Saturation field of competing exchange on a five-coordinated tetragonal net, J = (0.6, 1, −1)

Spins 1/2 sit on an infinite five-coordinated tetragonal net. Its 3D cell has eight sites (A1 to A8), and A8(1,0,1) is A8 shifted by (1,0,1) cells. Each cell's 20 bonds form three symmetry classes:
class 1, J₁ = 0.6: A1–A2, A3–A4, A5–A6, A7–A8(1,0,1) (making dimers)
class 2, J₂ = 1: A1–A5, A1–A5(−1,0,0), A2–A3, A2–A3(0,1,0), A4–A8, A4–A8(1,0,0), A6–A7, A6–A7(0,1,0) (making chains)
class 3, J₃ = −1: A1–A2(−1,0,0), A1–A2(0,1,0), A3–A4(−1,0,0), A3–A4(0,−1,0), A5–A6(−1,0,0), A5–A6(0,−1,0), A7–A8(0,0,1), A7–A8(1,1,1) (making chains)
H = Σ J Sᵢ·Sⱼ − h Σ Sᶻᵢ counts each bond once, with ħ = 1. Bound h*, the least h at which the fully polarized state is a ground state.

Bounds are rounded outwards (lower ones down, upper ones up), and a tiny safety margin can shift even round values. Gaps come from the printed bounds.

Let p₁, p₂, p₃ average the singlet projector Π = 1/4 − S·S by class, and n average ν = 1/2 − Sᶻ. A cell's energy exceeds the polarized state's by −2.4 p₁ − 8p₂ + 8p₃ + 8hn. Since 0 ≤ Πᵢⱼ ≤ νᵢ + νⱼ, and the antiferromagnetic couplings sum to 2.6 at A1, h* ≤ 2.6.

Give a magnon, or one flipped spin, the amplitudes u = 1, 1, −1, −1, −1, −1, 1, 1 on A1, A2, A3, A4, A5, A6, A7, A8 in every cell. A bond's Π is then (Δu)²/2, and by class Σ(Δu)² is 0, 8 × 2² = 32 and 0. So h* ≥ 32/(2 × 8) = 2.

A search for compact bound states of two, three or four magnons found none that beats one magnon.

Spread the coefficients of −2.4 p₁ − 8p₂ + 8p₃ + 8hn over a cluster to make an operator W, perhaps with added terms whose weights cancel over equivalent places. If W ≥ 0, then summing its symmetry copies shows that no state lies below the polarized one, so h* ≤ h. Here are three of 50 clusters tried with tuned weights, each the best trade-off of bound and simplicity in its size range:
I, a class-1 bond with four of its eight neighbours: A1, A2, A5, A3(0,1,0), A1(1,0,0), A2(0,1,0)
II, a class-1 bond with six of its eight neighbours: A1, A2, A5, A3(0,1,0), A1(1,0,0), A2(0,1,0), A1(0,−1,0), A2(−1,0,0)
III, a hexagon with four of its 17 neighbours: A1, A2, A3, A4(−1,0,0), A3(−1,0,0), A2(−1,0,0), A3(−1,1,0), A1(0,−1,0), A2(−1,−1,0), A2(0,−1,0)
The table has the best h at which a search by Newton's method certified each, to 0.001, with the number of free weights in brackets.
cluster | sites | equal weights | tuned weights | added pair terms | added three-site terms | gap relative to 2.000 | seconds
I | 6 | 2.251 | 2.061 (3) | 2.061 (5) | none free | 3.1% | 0.9
II | 8 | 2.896 | 2.061 (5) | 2.061 (11) | none free | 3.1% | 1
III | 10 | 3.391 | 2.047 (19) | 2.001 (69) | not run | 0.050% | 4

At h = 2.07, number the sites of I from 1 to 6 and share out these weights evenly:
Π, class 1, total −2.4: −2.4 over 1–2
Π, class 2, total −8: −4 over 1–3, 2–4; −4 over 3–5, 4–6
Π, class 3, total 8: 8 over 1–6, 2–5
ν, total 16.56: 5.9 over 1, 2; 7.2 over 3, 4; 3.46 over 5, 6
With 1 to 6 flipped spins, W's lowest levels are 0.011, 0.36, 1.6, 4.2, 10, 17. Interval Cholesky factorization proves W ≥ 0.011 outside the polarized state, where it vanishes, so h* ≤ 2.07. The table's 2.061 comes from a separate certificate at that h, with the weights tuned to seven decimals.

The best upper bound is the table's entry for III with added pair terms, whose certificate isn't printed. So 2.000 ≤ h* ≤ 2.001. The two sides are only 0.001 apart.